Free energy of the Ashkin–Teller model on the square lattice

The infinite square lattice has a site at each integer (x,y). Bonds join sites that differ by (1,0) or (0,1). Each site has an arrow at 0, 1, 2 or 3 right angles. δᵢⱼ is 1 for parallel arrows, oᵢⱼ is 1 for opposite ones, and both are otherwise 0. The Boltzmann weight has a factor (2/3)^δᵢⱼ · (1/3)^oᵢⱼ for each bond. Bound κ = lim Z^(1/N), where Z sums these weights on a rectangle of N sites with free boundaries. The free energy per site is −kT ln κ.

Bounds are rounded outwards (lower ones down, upper ones up), and the gaps between them come from the printed numbers.

Let λₙ and μₙ be the growth factors of Z per row on an open strip and on a cylinder, with rows of n sites. Building Z column by column instead uses a matrix S that is symmetric, because the weights are mirror symmetric. Rayleigh's principle for S, with half of a strip as trial vector, gives κ^(n−m) ≥ λₙ/λₘ for odd m < n, and tr Sⁿ gives κⁿ ≤ μₙ for even n (Calkin–Wilf).

Each growth factor is the top eigenvalue of a transfer matrix T. Rows equivalent under spatial symmetry, exchanging 1 with 3, exchanging 0 with 2 or exchanging 0 with 1 and 2 with 3 form one class. Entry (i, j) sums the weights of all rows of class j that can follow one of class i.

Strip of 1, on 0 alone: λ₁ = 3.
Strip of 2, on 00, 01, 02: 27T = [46 108 22; 36 135 18; 44 108 23] has the characteristic factor x³ − 204x² + 3573x − 4374, so λ₂ ≈ 6.8442.
Cylinder of 2, joined both ways round, on 00, 01, 02: 81T = [92 324 22; 72 405 18; 88 324 23] maps (7, 8, 7) to (3390, 3870, 3369), so 3369/7 ≤ 81μ₂ ≤ 3390/7. Numerically, μ₂ ≈ 5.9721.
Strip of 3, on 000, 001, 002, 010, 012, 013, 020: 81T = [84 336 80 252 234 156 20; 56 408 54 243 243 201 13; 80 324 82 234 252 162 20; 56 324 52 369 360 162 14; 52 324 56 360 369 162 13; 52 402 54 243 243 204 14; 80 312 80 252 234 168 21] maps (17, 18, 17, 20, 20, 18, 17) to (21704, 22773, 21562, 25402, 25385, 22668, 21437), so 22668/18 ≤ 81λ₃ ≤ 21704/17. Numerically, λ₃ ≈ 15.645.
Cylinder of 3, on 000, 001, 002, 012: 243T = [168 1512 120 702; 112 1710 80 846; 160 1440 122 738; 104 1692 82 855] maps (9, 10, 9, 10) to (24732, 27288, 24318, 27144), so 24318/9 ≤ 243μ₃ ≤ 24732/9. Numerically, μ₃ ≈ 11.211.

Each eigenvalue lies between a Rayleigh quotient and the largest ratio (Tv)ᵢ/vᵢ of a positive vector (Collatz–Wielandt), and what follows uses those enclosures unrounded, or the exact values. The table takes the best m, and gives the least gap so far in ln κ over the estimated entropy, Δ ≈ 1.2 per site. The time at n = 5 includes finding μ₅.
n | m | κ ≥ | κ ≤ | gap/Δ | time
2 | 1 | 2.2813 | 2.4438 | 5.7% | <0.01 s
3 | 1 | 2.2836 | – | 5.7% | <0.01 s
4 | 3 | 2.2867 | 2.3048 | 0.66% | <0.01 s
5 | 3 | 2.2868 | – | 0.65% | 0.02 s
6 | 5 | 2.2869 | 2.2911 | 0.15% | 0.06 s
7 | 5 | 2.2870 | – | 0.15% | 0.06 s
8 | 7 | 2.2870 | 2.2882 | 0.044% | 2 s
9 | 7 | 2.2870 | – | 0.044% | 2 s

Parity matters here: μ₃^(1/3) = 2.238 is below κ.

Altogether 2.2870 ≤ κ ≤ 2.2882, so 0.82724 ≤ ln κ ≤ 0.82777. With all weights raised to the powers 1 ∓ 0.05, μ₈ gives κ ≤ 2.3306 and κ ≤ 2.2493. As ln κ is convex in that power, chords to κ ≥ 2.2870 bound its slope, the mean log weight per site: −0.378 ≤ ⟨ln w⟩ ≤ −0.332. So the entropy has 1.159 ≤ ln κ − ⟨ln w⟩ ≤ 1.206.